Choosing N-representability conditions beyond P, Q and G: 12 electrons in 8 orbitals of sulfuric acid with its S–O4 bond stretched to 2.55 Å

Sulfuric acid (H₂O₄S, SMILES OS(=O)(=O)O, with its heavy atoms numbered from the left), with its S–O4 bond stretched from 1.42 to 2.55 Å. Bond lengths in Å: S–O5 1.59. We keep 12 electrons in 8 localized RHF/6-31G orbitals, and freeze the other 38. Filled in the mean field: 1 = sp(S), 2 = σ(S–O5), 3 = p(O3), 4 = p(O4), 5 = p′(O3), 6 = p′(O4). Empty: 7 = σ*(S–O5), 8 = p′′(O4).

H = Σ h_pq E_pq + ½ Σ (pq|rs)(E_pq E_rs − δ_qr E_ps), where E_pq = a_p†a_q + b_p†b_q, and a and b annihilate up and down electrons. Our bounds are for this finite model, defined by these rounded integrals, with h_pq = h_qp, (pq|rs) = (qp|rs) = (rs|pq) and all others zero. Repulsion integrals under 8 were replaced by their mean field. All energies are in millihartree.
h11 = −4334, h22 = −4299, h33 = −4199, h44 = −4257, h55 = −4207, h66 = −4256, h77 = −3470, h88 = −4319, h12 = −199, h13 = −31, h14 = −3, h15 = 86, h16 = −1, h17 = −60, h18 = −60, h23 = −77, h24 = −2, h25 = −85, h27 = −238, h28 = 80, h34 = −2, h36 = −2, h37 = 86, h45 = −3, h47 = 59, h56 = 2, h57 = 116, h58 = −30, h78 = 4
(11|11) = 621, (11|22) = 374, (11|33) = 290, (11|44) = 268, (11|55) = 285, (11|66) = 268, (11|77) = 403, (11|88) = 300, (22|22) = 741, (22|33) = 272, (22|44) = 175, (22|55) = 271, (22|66) = 174, (22|77) = 557, (22|88) = 192, (33|33) = 684, (33|44) = 152, (33|55) = 628, (33|66) = 152, (33|77) = 331, (33|88) = 167, (44|44) = 793, (44|55) = 154, (44|66) = 715, (44|77) = 183, (44|88) = 701, (55|55) = 706, (55|66) = 155, (55|77) = 330, (55|88) = 170, (66|66) = 794, (66|77) = 183, (66|88) = 701, (77|77) = 493, (77|88) = 202, (88|88) = 764
(12|12) = 18, (17|17) = 43, (18|18) = 31, (27|27) = 141, (35|35) = 33, (37|37) = 29, (46|46) = 40, (48|48) = 38, (57|57) = 31, (68|68) = 38
(11|12) = 8, (11|18) = −66, (11|23) = 16, (11|25) = 15, (11|27) = 77, (11|37) = 29, (11|57) = 24, (22|12) = 32, (22|13) = 11, (22|17) = 59, (22|18) = −41, (22|23) = −12, (22|25) = −14, (22|27) = −110, (22|28) = 24, (22|37) = 41, (22|57) = 51, (22|78) = −20, (33|15) = −16, (33|17) = −12, (33|18) = −27, (33|27) = 41, (33|37) = −82, (33|57) = −75, (33|58) = −37, (33|78) = 11, (44|15) = 9, (44|18) = 79, (44|27) = 15, (44|28) = −26, (44|37) = 8, (44|47) = −22, (44|58) = 37, (55|15) = −17, (55|17) = −13, (55|18) = −26, (55|27) = 39, (55|37) = −73, (55|57) = −92, (55|58) = −43, (55|78) = 13, (66|15) = 9, (66|18) = 79, (66|27) = 15, (66|28) = −26, (66|37) = 8, (66|47) = −19, (66|58) = 37, (77|12) = 15, (77|17) = 25, (77|18) = −45, (77|27) = −40, (77|28) = 17, (77|35) = 9, (77|37) = 22, (77|57) = 26, (77|58) = −10, (77|78) = −8, (88|15) = 10, (88|18) = 83, (88|27) = 19, (88|28) = −28, (88|37) = 9, (88|47) = −18, (88|58) = 40
(12|17) = 25, (12|27) = 8, (13|17) = 10, (17|27) = −10, (17|78) = −10, (18|27) = −12, (23|27) = 19, (25|27) = 23, (27|28) = −10, (27|37) = −8, (27|57) = −11, (27|78) = 10, (37|57) = 25, (57|58) = 9

How cheaply can we bound the energy E of the lowest singlet to within 0.1? The variational 2-RDM (two-electron reduced density matrix) lower bound, or bootstrap, is a semidefinite program. Its unknowns are the one- and two-body moments (expectation values), and it minimizes ⟨H⟩ under conditions that the true state meets. The moments that it finds, the minimizer, need not be those of any state. They can be taken real, and averaged over spin rotations. We start with the sum rules ⟨N⟩ = 12, ⟨E_pq N⟩ = 12⟨E_pq⟩ and ⟨S²⟩ = 0, and with ⟨O†O⟩ ≥ 0 for every O that removes two electrons (the P condition), adds two (Q) or moves one (G). At each step we try further conditions, going on to larger ones, up to a limit, if none gains much. We shortlist them by their results, and from that list keep the cheapest that meets the target, or else the cheapest that gains at least two thirds as much as the best.

For orbital 1, say, α1 = a1†a1, β1 = b1†b1, α1′ = 1 − α1, n1 = E11, m1 = 2 − n1, S1 is its spin, and z1, s1 and d1 project on zero, single and double occupation. A configuration lists the number of electrons in each orbital. The upper bound comes from a truncated configuration-interaction (CI) trial state, here multireference CISD (up to two electrons moved from 22222200, 22222002 or 22202202), at −29655.997. Its main configurations, with their weights rounded down, are 22222200 81.5%, 22222002 9.4%, 22202202 8.0%, 20222220 0.49%, 02222220 0.06%, 20222022 0.05%. We build several such states with the help of full CI, which is affordable here, and pick one with a small error. Full CI also guides the search, by showing how much is left to gain. Numbers are computed in floating point unless they are called proved. Proved bounds are rounded outwards. Unproved energies and gains can be off by 1 in their last digit, as we round them so that they add up. Working uses the printed numbers, an expectation value given without working uses the unrounded moments, and a 0 may be a small number rounded.

Step 1. P, Q and G give −29657.111, which leaves a gap of 1.114. We show a few of the moments, rounded, in units of 10⁻⁴. We mostly pick ones that differ a lot from the trial state's, or that a test below depends on.
moment | meaning | trial state | minimizer
m1n8 | holes in sp(S) times electrons in p′′(O4) | 21 | 103
m2n8 | holes in σ(S–O5) times electrons in p′′(O4) | 49 | 137
m4n7 | holes in p(O4) times electrons in σ*(S–O5) | 34 | 153
n7n8 | electrons in σ*(S–O5) times electrons in p′′(O4) | 75 | 262
E81 | an electron from sp(S) to p′′(O4) | 26 | 132
E81² | a pair from sp(S) to p′′(O4) | −276 | −524
E82n8 | an electron from σ(S–O5) to p′′(O4), times electrons in p′′(O4) | −4 | 38
Against the trial state, the minimizer changes the terms of H that move no electrons by +2.79. Among the others, it saves most on moving a pair from sp(S) to p′′(O4) (−0.77), then an electron from sp(S) to p′′(O4) (−0.61), then a pair from sp(S) to σ*(S–O5) (−0.50).

To find the numbered tests, we scan thousands of simple inequalities at the minimizer, and pick a few that it breaks, favouring short ones with a large estimated gain.

Erdahl's T2 condition is ⟨O†O + OO†⟩ ≥ 0 for any sum O of products of a creator followed by two annihilators. The three-body terms cancel.
(1) This tests the amplitude for moving an electron from σ(S–O5) to p′′(O4) with the T2 operators u = b8†a2a7, v = b2†a2a8 and w = b8†a7a8, writing (u,v) for ⟨u†v + vu†⟩.
(u,u) = ⟨α2α7β8′ + α2′α7′β8⟩ = ⟨½ n7 − ¼ m2n7 + ¼ m2n8 − ¼ n7n8 + ⅓ S2·S7 + ⅓ S2·S8 + ⅓ S7·S8⟩ = ½(223) − ¼(282) + ¼(137) − ¼(262) + ⅓(−1) + ⅓(−4) + ⅓(−11) ≈ 4.4
(v,v) = ⟨α2β2′α8 + α2′β2α8′⟩ = ⟨½ m2 − z2 + ⅔ S2·S8⟩ = ½(144) − 62 + ⅔(−4) ≈ 7.3
(w,w) = ⟨α7α8β8′ + α7′α8′β8⟩ = ⟨½ n8 − d8 + ⅔ S7·S8⟩ = ½(3562) − 1748 + ⅔(−11) ≈ 25.7
(u,v) = ⟨−a8†b8†b2a7⟩ = ⟨−½ E82E87⟩ = −½(−33) = 16.5
(u,w) = ⟨−a8†a2α7 + a8†a2β8⟩ = ⟨½ E82n8 − ⅙ E82n7 + ⅙ E72E87⟩ = ½(38) − ⅙(−23) + ⅙(2) ≈ 23.2
(v,w) = ⟨−a2†b8†b2a7⟩ = ⟨⅙ E87m2 − ⅓ E82E27⟩ = ⅙(−9) − ⅓(−6) = 0.5
For O = 2u − v − w, (O,O) = 4(4.4) + 7.3 + 25.7 − 4(16.5) − 4(23.2) + 2(0.5) ≈ −107, which is impossible. The trial state gives 110.

T1 is like T2, but for products of three annihilators. T2′ extends T2 by letting each of its two squares add its own single annihilators, on any of the same orbitals, to O. Braces limit O to some orbitals. Three sets in braces give the orbitals for each of O's three factors. Doublet or quartet limits O to that spin. We can ask that a few orbitals have a positive reduced density matrix, with only the electron numbers and spins that the other orbitals can complete. Its higher moments are new unknowns, shared with any other condition on those orbitals.
A condition's cost is its number of Lagrange multipliers: one for an equation or inequality, and r(r + 1)/2 for each spin block with r rows, which makes 6304 for P, Q and G. Its least eigenvalue is that of its matrix at the current minimizer, in the moments' units, with a row for each distinct product of operators. Its gain is the rise in the bound when we add it and solve again. A density matrix has a row for each allowed state. Higher moments are chosen to make the least eigenvalue as large as possible, even where kept conditions share them.
To search for good orbitals for a type of condition, we estimate the gains of many choices, solve with up to three of the most promising, and list the best. Other candidates may just take the orbitals of a numbered test. In all we solve with 10 conditions, and list 7.
condition | cost | least eigenvalue | gain
(1) with any coefficients | 6 | −18 | 0.020
density matrix of {2,7,8} | 91 | −2.8 | 0.075
doublet T1 on {7}{1,2}{2,3,5,8} | 120 | −3.1 | 0.009
T1 on {4,6,7,8} | 220 | −0.95 | 0.000
density matrices of {1,2,8}, {1,7,8} and {2,7,8} | 273 | −2.8 | 0.315
quartet T2 on {1,2,7,8} | 300 | −30 | 0.126
T2′ on {4,7,8}†{7}{2,4,8} | 396 | −17 | 0.033
We keep the density matrices of {1,2,8}, {1,7,8} and {2,7,8}, and the gap falls to 0.799.

Step 2. The unit is now 10⁻⁵.
moment | meaning | trial state | minimizer
m4n7 | holes in p(O4) times electrons in σ*(S–O5) | 343 | 1020
m4n8 | holes in p(O4) times electrons in p′′(O4) | 32376 | 32668
S5·S8 | spin correlation of p′(O3) and p′′(O4) | 0 | −136
E81² | a pair from sp(S) to p′′(O4) | −2759 | −4418
E74m4 | an electron from p(O4) to σ*(S–O5), times holes in p(O4) | 2 | −256

(2) X = n8 − m4 − m6, the electrons in p(O4), p′(O4) and p′′(O4) less 4, takes integer values, so X² ≥ X.
⟨X⟩ = ⟨n8 − m4 − m6⟩ = 35827 − 16416 − 18981 = 430
⟨X²⟩ = ⟨m4 + m6 + n8 + 2 z4 + 2 z6 + 2 d8 + 2 m4m6 − 2 m4n8 − 2 m6n8⟩ = 16416 + 18981 + 35827 + 2(8055) + 2(9443) + 2(17623) + 2(1) − 2(32668) − 2(37931) = 270
⟨½X(X − 1)⟩ = ½(270) − ½(430) = −80, which is impossible. The trial state gives 44. Mixing in 80/124 ≈ 65% of the trial state would repair it, so alone it can close at most that much of the gap.

(3) This tests the amplitude for moving an electron from p(O4) to σ*(S–O5) with the T2 operators u = b7†a4a7, v = b4†a4a7 and w = b4†a4a8.
(u,u) = ⟨α4α7β7′ + α4′α7′β7⟩ = ⟨½ n7 − d7 + ⅔ S4·S7⟩ = ½(2193) − 1021 + ⅔(−84) = 19.5
(v,v) = ⟨α4β4′α7 + α4′β4α7′⟩ = ⟨½ m4 − z4 + ⅔ S4·S7⟩ = ½(16416) − 8055 + ⅔(−84) = 97
(w,w) = ⟨α4β4′α8 + α4′β4α8′⟩ = ⟨½ m4 − z4 + ⅔ S4·S8⟩ = ½(16416) − 8055 + ⅔(−94) ≈ 90
(u,v) = ⟨b7†b4α4′ − b7†b4α7⟩ = ⟨−½ E74n7 + ½ E74m4⟩ = −½(0) + ½(−256) = −128
(u,w) = ⟨−a8†b7†b4a7⟩ = ⟨−⅙ E84n7 − ⅓ E74E87⟩ = −⅙(204) − ⅓(−262) ≈ 53
(v,w) = ⟨−a8†a7α4′ + a8†a7β4′⟩ = ⟨⅙ E87m4 − ⅓ E84E47⟩ = ⅙(−575) − ⅓(−452) ≈ 55
For O = 3u + 2v − w, (O,O) = 9(19.5) + 4(97) + 90 + 12(−128) − 6(53) − 4(55) = −1420.5, which is impossible. The trial state gives 253. So alone it can close at most 1420.5/1673.5 ≈ 85% of the gap.

We solve with 27 conditions, and list 12. From a long list like this one we also drop some at random, but never the best of all.
condition | cost | least eigenvalue | gain
(2) alone | 1 | – | 0.043
(3) alone | 1 | – | 0.004
density matrix of {4,6,8} | 91 | −2.4 | 0.043
density matrix of {4,7,8} | 91 | −20 | 0.016
density matrices of {1,4,7}, {4,5,7} and {4,7,8} | 273 | −20 | 0.018
quartet T2 on {1,4,5,7} | 300 | −92 | 0.007
quartet T2 on {1,2,7,8} | 300 | −24 | 0.017
T2 on {4,5,7}†{4}{1,5,7,8} | 378 | −119 | 0.008
density matrix of {1,2,7,8} | 507 | −2.8 | 0.205
T2′ on {4,5,7} | 606 | −84 | 0.006
T2′ on {4,5,7}†{5,7}{1,4,5} | 981 | −85 | 0.010
density matrices of {1,2,7,8} and {1,5,7,8} | 1014 | −4.3 | 0.305
The last addition has cut the gain of quartet T2 on {1,2,7,8} from 0.126 to 0.017. We keep the density matrix of {1,2,7,8}, and the gap falls to 0.594.

Step 3. The unit is now 10⁻⁴.
moment | meaning | trial state | minimizer
m4m5 | holes in p(O4) times holes in p′(O3) | 4 | 35
m4n7 | holes in p(O4) times electrons in σ*(S–O5) | 34 | 93
m4n8 | holes in p(O4) times electrons in p′′(O4) | 3238 | 3265
S5·S8 | spin correlation of p′(O3) and p′′(O4) | 0 | −14
E81² | a pair from sp(S) to p′′(O4) | −276 | −407

(4) An odd number of electrons in p(O4), p′(O3), p′(O4) and p′′(O4) leaves a net spin. With Y = m4 − m5 + m6 − n8 + 1 and T = S4 + S5 + S6 + S8, Y + 2Tz is odd, so its square is at least 1, and averaging over rotations gives 3Y² + 4T² ≥ 3.
⟨Y²⟩ = ⟨1 + 3 m4 − m5 + 3 m6 − n8 + 2 z4 + 2 z5 + 2 z6 + 2 d8 − 2 m4m5 + 2 m4m6 − 2 m4n8 − 2 m5m6 + 2 m5n8 − 2 m6n8⟩ = 9946
⟨T²⟩ = ⟨¾ s4 + ¾ s5 + ¾ s6 + ¾ s8 + 2 S4·S5 + 2 S4·S6 + 2 S4·S8 + 2 S5·S6 + 2 S5·S8 + 2 S6·S8⟩ = 33
⟨3Y² + 4T² − 3⟩ = 3(9946) + 4(33) − 30000 = −30, which is impossible. The trial state gives 34. So alone it can close at most 30/64 ≈ 47% of the gap.

We solve with 16 conditions, and list 9.
condition | cost | least eigenvalue | gain
(4) alone | 1 | – | 0.006
density matrix of {1,4,6,8} | 507 | −0.42 | 0.224
density matrix of {4,5,6,8} | 507 | −0.32 | 0.102
doublet T1 on {2,7}{1,7,8}{2,3,5,7,8} | 741 | −3.0 | 0.012
T1 on {1,2,3,5,7} | 875 | −1.2 | 0.011
T2′ on {4,5,7,8}†{4,5,7}{4,7,8} | 2380 | −15 | 0.013
T1 on {1,2,3,5,7,8} | 2695 | −4.2 | 0.076
quartet T2 on {1,3,5,7,8}†{2,4,5,7,8}{1,4,5,6,7,8} | 5050 | −11 | 0.034
T2′ on {2,4,5,7}†{1,4,5,8}{1,5,7,8} | 6280 | −12 | 0.028
We keep the density matrix of {1,4,6,8}, and the gap falls to 0.370.

Step 4.
moment | meaning | trial state | minimizer
m4n7 | holes in p(O4) times electrons in σ*(S–O5) | 34 | 95
n7n8 | electrons in σ*(S–O5) times electrons in p′′(O4) | 75 | 119
S4·S7 | spin correlation of p(O4) and σ*(S–O5) | 0 | −3
E81² | a pair from sp(S) to p′′(O4) | −276 | −322
E74m4 | an electron from p(O4) to σ*(S–O5), times holes in p(O4) | 0 | −21
Against the trial state, the minimizer changes the terms of H that move no electrons by +0.95. Among the others, it saves most on moving a pair from sp(S) to p′′(O4) (−0.14), then an electron from p′(O3) to p′′(O4) (−0.12), then a pair from σ(S–O5) to σ*(S–O5) (−0.11).

(5) This tests the amplitude for moving an electron from p(O4) to σ*(S–O5) with the T2 operators u = b7†a4a7, v = b4†a4a7 and w = b8†a7a8.
(u,u) = ⟨α4α7β7′ + α4′α7′β7⟩ = ⟨½ n7 − d7 + ⅔ S4·S7⟩ = ½(209) − 99 + ⅔(−3) = 3.5
(v,v) = ⟨α4β4′α7 + α4′β4α7′⟩ = ⟨½ m4 − z4 + ⅔ S4·S7⟩ = ½(1647) − 815 + ⅔(−3) = 6.5
(w,w) = ⟨α7α8β8′ + α7′α8′β8⟩ = ⟨½ n8 − d8 + ⅔ S7·S8⟩ = ½(3565) − 1771 + ⅔(−3) = 9.5
(u,v) = ⟨b7†b4α4′ − b7†b4α7⟩ = ⟨−½ E74n7 + ½ E74m4⟩ = −½(−2) + ½(−21) = −9.5
(u,w) = ⟨a8†b7†b8a4⟩ = ⟨⅙ E74n8 + ⅓ E84E78⟩ = ⅙(−16) + ⅓(−18) ≈ −8.7
(v,w) = ⟨a4†b8†b4a8⟩ = ⟨−⅔ S4·S8⟩ = −⅔(−8) ≈ 5.3
For O = 4u + 3v + w, (O,O) = 16(3.5) + 9(6.5) + 9.5 + 24(−9.5) + 8(−8.7) + 6(5.3) ≈ −142, which is impossible. The trial state gives 45.

We solve with 13 conditions, and list 10.
condition | cost | least eigenvalue | gain
T2 on {4,7,8}†{7}{4,8} | 99 | −8.0 | 0.005
density matrices of {1,4,7}, {2,4,7}, {4,5,7} and {4,7,8} | 364 | −1.5 | 0.030
density matrices of all pairs | 420 | −1.3 | 0.004
density matrix of {4,6,7,8} | 507 | −0.83 | 0.051
doublet T1 on {1,2,4,5}{2,3,5,7}{1,3,5,7,8} | 4005 | −2.4 | 0.059
T2′ on {4,5,7,8}†{2,4,7,8}{4,5,7,8} | 6073 | −17 | 0.015
T2′ on {2,4,5,7,8}†{4,7,8}{1,2,4,5,7,8} | 12708 | −20 | 0.022
doublet T1 | 14196 | −3.1 | 0.067
all of T1 | 15792 | −3.1 | 0.067
T2′ on {1,2,3,5,7,8}†{1,2,7,8}{1,2,3,4,5,7,8} | 38271 | −12 | 0.248
We keep T2′ on {1,2,3,5,7,8}†{1,2,7,8}{1,2,3,4,5,7,8}, and the gap falls to 0.122.

Step 5. The unit is now 10⁻⁵.
moment | meaning | trial state | minimizer
m2m4 | holes in σ(S–O5) times holes in p(O4) | 217 | 155
m2m6 | holes in σ(S–O5) times holes in p′(O4) | 256 | 338
E81 | an electron from sp(S) to p′′(O4) | 264 | 380
E74m4 | an electron from p(O4) to σ*(S–O5), times holes in p(O4) | 2 | −32
E76E64 | electrons from p′(O4) to σ*(S–O5) and from p(O4) to p′(O4) | −20 | −105

(6) This tests the amplitude for moving an electron from p(O4) to σ*(S–O5) with the T2 operators u = b4†a4a7, v = b6†a4a6, w = b6†a6a7 and x = b7†a4a7.
(u,u) = ⟨α4β4′α7 + α4′β4α7′⟩ = ⟨½ m4 − z4 + ⅔ S4·S7⟩ = 10
(v,v) = ⟨α4α6β6′ + α4′α6′β6⟩ = ⟨½ m6 − z6 + ⅔ S4·S6⟩ = 17
(w,w) = ⟨α6β6′α7 + α6′β6α7′⟩ = ⟨½ m6 − z6 + ⅔ S6·S7⟩ = 18
(x,x) = ⟨α4α7β7′ + α4′α7′β7⟩ = ⟨½ n7 − d7 + ⅔ S4·S7⟩ = 31
(u,v) = ⟨−a7†b6†b4a6⟩ = ⟨⅙ E74m6 − ⅓ E76E64⟩ = 20
(u,w) = ⟨−a4†b6†b4a6⟩ = ⟨⅔ S4·S6⟩ = −2
(u,x) = ⟨b7†b4α4′ − b7†b4α7⟩ = ⟨−½ E74n7 + ½ E74m4⟩ = −25
(v,w) = ⟨a7†a4α6′ − a7†a4β6′⟩ = ⟨−⅙ E74m6 + ⅓ E76E64⟩ = −20
(v,x) = ⟨−a6†b7†b6a7⟩ = ⟨⅔ S6·S7⟩ = −1
(w,x) = ⟨−a6†b7†b6a4⟩ = ⟨⅙ E74m6 − ⅓ E76E64⟩ = 20
For O = 2u − 2v − w + x, (O,O) = 4(10) + 4(17) + 18 + 31 − 8(20) − 4(−2) + 4(−25) + 4(−20) − 4(−1) − 2(20) = −211, which is impossible. The trial state gives 35.

We solve with 6 conditions, and list 5.
condition | cost | least eigenvalue | gain
T2 on {4,6,7}†{4,6}{6,7} | 276 | −23 | 0.001
(6) for every choice of orbitals | 336 | – | 0.001
density matrix of {4,6,7,8} | 507 | −2.3 | 0.011
all of T1 | 15792 | −3.1 | 0.002
T2′ on {1,2,4,5,6,7,8}†{1,4,6,7,8}{1,2,4,6,7,8} | 39235 | −58 | 0.024
We keep T2′ on {1,2,4,5,6,7,8}†{1,4,6,7,8}{1,2,4,6,7,8}, and the gap falls to 0.098.

These five additions cost 78793, and meet the target. Leaving out each addition in turn would lose 0.000, 0.003, 0.002, 0.103 and 0.024. For comparison, P, Q and G would leave 0.919 with all of T1 at a cost of 15792, or 0.052 with all of T2′ at a cost of 164856.

For the conditions that we kept, the Lagrange multipliers write H as a constant plus terms with nonnegative expectation values (a sum-of-squares certificate, too long to print). Rounding them and the trial state, checking in exact arithmetic and rounding the result outwards proves −29656.096 ≤ E ≤ −29655.996.
Evaluating the certificate in the trial state shows where the remaining gap is, rounded so as to add up: 0.019 in Q, 0.007 in G, 0.001 in the density matrices of {1,2,8}, {1,7,8} and {2,7,8}, 0.003 in the density matrix of {1,2,7,8}, 0.008 in the density matrix of {1,4,6,8}, 0.044 in T2′ on {1,2,3,5,7,8}†{1,2,7,8}{1,2,3,4,5,7,8} and 0.016 in T2′ on {1,2,4,5,6,7,8}†{1,4,6,7,8}{1,2,4,6,7,8}. The other condition has under 0.001. Full CI gives −29656.028, so 0.031 of the gap is the trial state's own error.